Bounds on the charge dispersion of a superconducting island with Josephson energy −6 cos φ + 0.6 cos 2φ

A superconducting island has H = 4(n − g)² + V in units of its charging energy e²/2C, with V = −6 cos φ + 0.6 cos 2φ. The phase φ has period 2π, and n = −i d/dφ counts Cooper pairs, with no cut-off. The offset charge is g. V has a local minimum of −5.40 at φ = 0; a local maximum of 6.60 at φ = π. Bound the charge dispersion, Δ, which is the ground energy at g = ½ minus that at g = 0.

Bounds, including derived ones, are rounded outwards (lower ones down, upper ones up). Percentages and the relative width of Δ's interval come from the printed numbers.

Gauging g away makes ψ periodic at g = 0 and antiperiodic at g = ½. Let E₀ be the lowest periodic level, and E₊ and E₋ the lowest even and odd antiperiodic ones, so that Δ = min(E₊, E₋) − E₀. In z = cos φ, V = 1.2z² − 6z − 0.6. Each of these states has the sign of a known function G, so μₜ = ∫zᵗ Gψ dφ are moments of a positive measure (Handy and Bessis). Write (H − E)Gh = GR, with primes for d/dz. Then ∫GRψ = 0 for h = zᵗ is their recursion, and their Hankel minors are nonnegative.
For E₀, with G = 1 and μ₀ = 1:
  R = (4z² − 4)h″ + 4zh′ + (1.2z² − 6z − 0.6 − E)h
  1.2μₜ₊₂ − 6μₜ₊₁ + [0.2(20t² − 3) − E]μₜ − 4t(t − 1)μₜ₋₂ = 0
  μ₂ = (3 + 5E + 30μ₁)/6
  μ₃ = (15 + 25E + 133μ₁ + 5Eμ₁)/6
  μ₄ = (459 + 380E + 25E² + 1680μ₁ + 300Eμ₁)/36
  μ₂ − μ₁² = (3 + 5E + 30μ₁ − 6μ₁²)/6 ≥ 0
For E₊, with G = cos(φ/2) and μ₀ = 1:
  R = (4z² − 4)h″ + (8z − 4)h′ + (1.2z² − 6z + 0.4 − E)h
  1.2μₜ₊₂ − 6μₜ₊₁ + [0.4(10t² + 10t + 1) − E]μₜ − 4tμₜ₋₁ − 4t(t − 1)μₜ₋₂ = 0
  μ₂ = (−2 + 5E + 30μ₁)/6
  μ₃ = (10 + 25E + 108μ₁ + 5Eμ₁)/6
  μ₄ = (784 + 130E + 25E² − 180μ₁ + 300Eμ₁)/36
  μ₂ − μ₁² = (−2 + 5E + 30μ₁ − 6μ₁²)/6 ≥ 0
For E₋, with G = sin(φ/2) and μ₀ = 1:
  R = (4z² − 4)h″ + (8z + 4)h′ + (1.2z² − 6z + 0.4 − E)h
  1.2μₜ₊₂ − 6μₜ₊₁ + [0.4(10t² + 10t + 1) − E]μₜ + 4tμₜ₋₁ − 4t(t − 1)μₜ₋₂ = 0
  μ₂ = (−2 + 5E + 30μ₁)/6
  μ₃ = (−30 + 25E + 108μ₁ + 5Eμ₁)/6
  μ₄ = (−416 + 130E + 25E² − 660μ₁ + 300Eμ₁)/36
  μ₂ − μ₁² = (−2 + 5E + 30μ₁ − 6μ₁²)/6 ≥ 0

An h with R > 0 contradicts this, and so excludes E. For G = 1 and E = −2.69,
  h = −z⁴ + 2z³ + 65z² + 253.5z + 249.1
  h′ = −4z³ + 6z² + 130z + 253.5
  h″ = −12z² + 12z + 130
  R = −1.2z⁶ + 8.4z⁵ − 0.09z⁴ − 9.62z³ + 1.77z² + 1.215z + 0.619
R is positive for −1 < z < 1, with minimum 0.20 at z ≈ 0.791. As h > 0 too, the local energy E + R/h exceeds E, and E₀ > −2.69 (Barta).
For G = 1 and E = −2.686,
  h = z⁴ − 2z³ − 64z² − 249.8z − 245
  h′ = 4z³ − 6z² − 128z − 249.8
  h″ = 12z² − 12z − 128
  R = 1.2z⁶ − 8.4z⁵ + 1.286z⁴ + 8.068z³ − 0.704z² − 2.2828z + 0.93
R is positive for −1 < z < 1. Here h < 0, so the local energy E + R/h is below E, and E₀ < −2.686.
For G = cos(φ/2) and E = −2.6344,
  h = −z⁴ − 4z³ + 64z² + 460z + 776
  h′ = −4z³ − 12z² + 128z + 460
  h″ = −12z² − 24z + 128
  R = −1.2z⁶ + 1.2z⁵ + 17.7656z⁴ − 20.1376z³ − 2.5984z² + 3.824z + 2.6944
R is positive for −1 < z < 1, with minimum 1.0 at z ≈ 0.865. Also h > 0, so E₊ > −2.6344.
For G = cos(φ/2) and E = −2.631,
  h = z⁴ + 3z³ − 53z² − 382z − 643.5
  h′ = 4z³ + 9z² − 106z − 382
  h″ = 12z² + 18z − 106
  R = 1.2z⁶ − 2.4z⁵ + 1.431z⁴ − 3.307z³ + 3.157z² − 0.842z + 1.5515
R is positive for −1 < z < 1. Here h < 0, so the local energy E + R/h is below E, and E₊ < −2.631.
Together these prove 0.0516 < E₊ − E₀ < 0.059. The table has the best bounds found as more moments are used, each with an exactly checked h. Diagonalization guides the search for E.

moments up to | E₀ | E₊ | E₋ | Δ | seconds
z⁴ | [−2.712, −2.658] | [−2.668, −2.607] | [2.286, 2.333] | ≤ 0.105 | 0.06
z⁶ | [−2.6891, −2.6871] | [−2.632594, −2.632531] | [2.3068, 2.3086] | [0.05450, 0.05657] | 0.08
z⁸ | [−2.6880701, −2.6880626] | [−2.63255211, −2.63255138] | [2.3076193, 2.3076254] | [0.05551049, 0.05551872] | 0.1

The last interval for Δ has a width of 1.5×10⁻⁴ times its midpoint. At g = ½ the ground state is even about φ = 0 in this gauge, and the first excitation energy lies in [4.94017068, 4.94017751].

The same method gives Δ as the capacitance is scaled, with V and the unit of energy kept. The semiclassical estimate is 2ω exp(−S)/√(eπ), where ω is a well's harmonic quantum and S the action under the barrier at ω/2 above the minimum.

factor | Δ | ω | S | estimate | against the nearer bound
0.5 | [0.4263997, 0.4264004] | 7.589 | 2.598 | 0.387 | 9.2% below
1 | [0.05551049, 0.05551872] | 5.367 | 4.316 | 0.0490 | 12% below
2 | [0.003226600, 0.003226654] | 3.795 | 6.811 | 0.00286 | 11% below
3 | [0.000373788, 0.000373870] | 3.098 | 8.756 | 3.34×10⁻⁴ | 11% below